A particle in a wavy disc with the harmonics 2 and 4

A hard wall follows (0.8ρ cos t, ρ sin t), with ρ = 1 − 0.1 cos 2t + 0.1 cos 4t. Bound the lowest eigenvalue λ of the continuum −∇² inside.

Bounds, including those on the sums u and v, are rounded outwards (lower ones down, upper ones up). Percentages come from the printed bounds.

The area is 0.808π, so Faber–Krahn gives λ ≥ 7.157. In polar coordinates, these two sums solve −∇²ψ = k²ψ exactly, for k = 2.79 and 2.88:

u = J₀(2.79r) − 0.39 J₂(2.79r) cos 2θ + 1.8 J₄(2.79r) cos 4θ + 7.7 J₆(2.79r) cos 6θ
v = J₀(2.88r) − 0.4 J₂(2.88r) cos 2θ + 1.6 J₄(2.88r) cos 4θ + 6.5 J₆(2.88r) cos 6θ

Along the part of the wall that symmetry doesn't repeat, with each term rounded to three decimals and left out if that gives zero:

t | r, θ | u on the wall | v on the wall
0° | 0.800, 0.0° | 0.093 − 0.156 + 0.090 + 0.017 = 0.044 | 0.053 − 0.166 + 0.089 + 0.017 = −0.007
7.5° | 0.796, 9.3° | 0.099 − 0.147 + 0.070 + 0.009 = 0.031 | 0.060 − 0.156 + 0.070 + 0.009 = −0.017
15° | 0.785, 18.5° | 0.116 − 0.122 + 0.023 − 0.006 = 0.011 | 0.077 − 0.130 + 0.023 − 0.006 = −0.036
22.5° | 0.773, 27.4° | 0.134 − 0.087 − 0.027 − 0.014 = 0.006 | 0.095 − 0.092 − 0.027 − 0.014 = −0.038
30° | 0.769, 35.8° | 0.141 − 0.047 − 0.063 − 0.011 = 0.020 | 0.102 − 0.050 − 0.063 − 0.011 = −0.022
37.5° | 0.781, 43.8° | 0.123 − 0.006 − 0.082 − 0.002 = 0.033 | 0.084 − 0.007 − 0.082 − 0.002 = −0.007
45° | 0.815, 51.3° | 0.070 + 0.035 − 0.087 + 0.012 = 0.030 | 0.030 + 0.037 − 0.086 + 0.012 = −0.007
52.5° | 0.874, 58.5° | −0.018 + 0.077 − 0.072 + 0.028 = 0.015 | −0.057 + 0.081 − 0.071 + 0.028 = −0.019
60° | 0.954, 65.2° | −0.125 + 0.118 − 0.026 + 0.039 = 0.006 | −0.163 + 0.123 − 0.026 + 0.039 = −0.027
67.5° | 1.042, 71.7° | −0.227 + 0.151 + 0.062 + 0.025 = 0.011 | −0.260 + 0.156 + 0.061 + 0.025 = −0.018
75° | 1.123, 77.9° | −0.302 + 0.173 + 0.179 − 0.033 = 0.017 | −0.329 + 0.176 + 0.175 − 0.033 = −0.011
82.5° | 1.180, 84.0° | −0.342 + 0.183 + 0.284 − 0.115 = 0.010 | −0.364 + 0.184 + 0.276 − 0.115 = −0.019
90° | 1.200, 90.0° | −0.354 + 0.185 + 0.327 − 0.156 = 0.002 | −0.374 + 0.186 + 0.316 − 0.155 = −0.027

A fine grid with a bound on the second derivative proves u ≥ 0.0010 and v ≤ −0.0044 on the whole wall. As v(0) = 1, a nodal domain of v lies inside, so λ ≤ 2.88² = 8.2944. If u were negative somewhere inside, that nodal domain would have the level 2.79², and so by Faber–Krahn an area of at least 0.7429π. For r ≤ 0.3, |Jₘ(x)| ≤ (x/2)ᵐ/m! gives u ≥ J₀(0.837) − 0.037 > 0. The remaining area 0.718π is too small. So u is positive, and by Barta λ ≥ 2.79² = 7.7841. Linear programs for the coefficients, which must leave a margin for the gaps in the grid, give:

highest order | lower | upper | gap/upper | time
0 | 4.01 | 9.79 | 59% | 0.1 s
2 | 6.45 | 9.41 | 31% | 0.2 s
4 | 7.66 | 8.53 | 10% | 0.3 s
8 | 7.86 | 8.21 | 4.3% | 0.3 s
14 | 7.997 | 8.068 | 0.88% | 0.5 s
22 | 8.017 | 8.048 | 0.39% | 0.7 s
34 | 8.018 | 8.047 | 0.36% | 1.1 s

The best lower bound, 8.018, beats Faber–Krahn by 12%.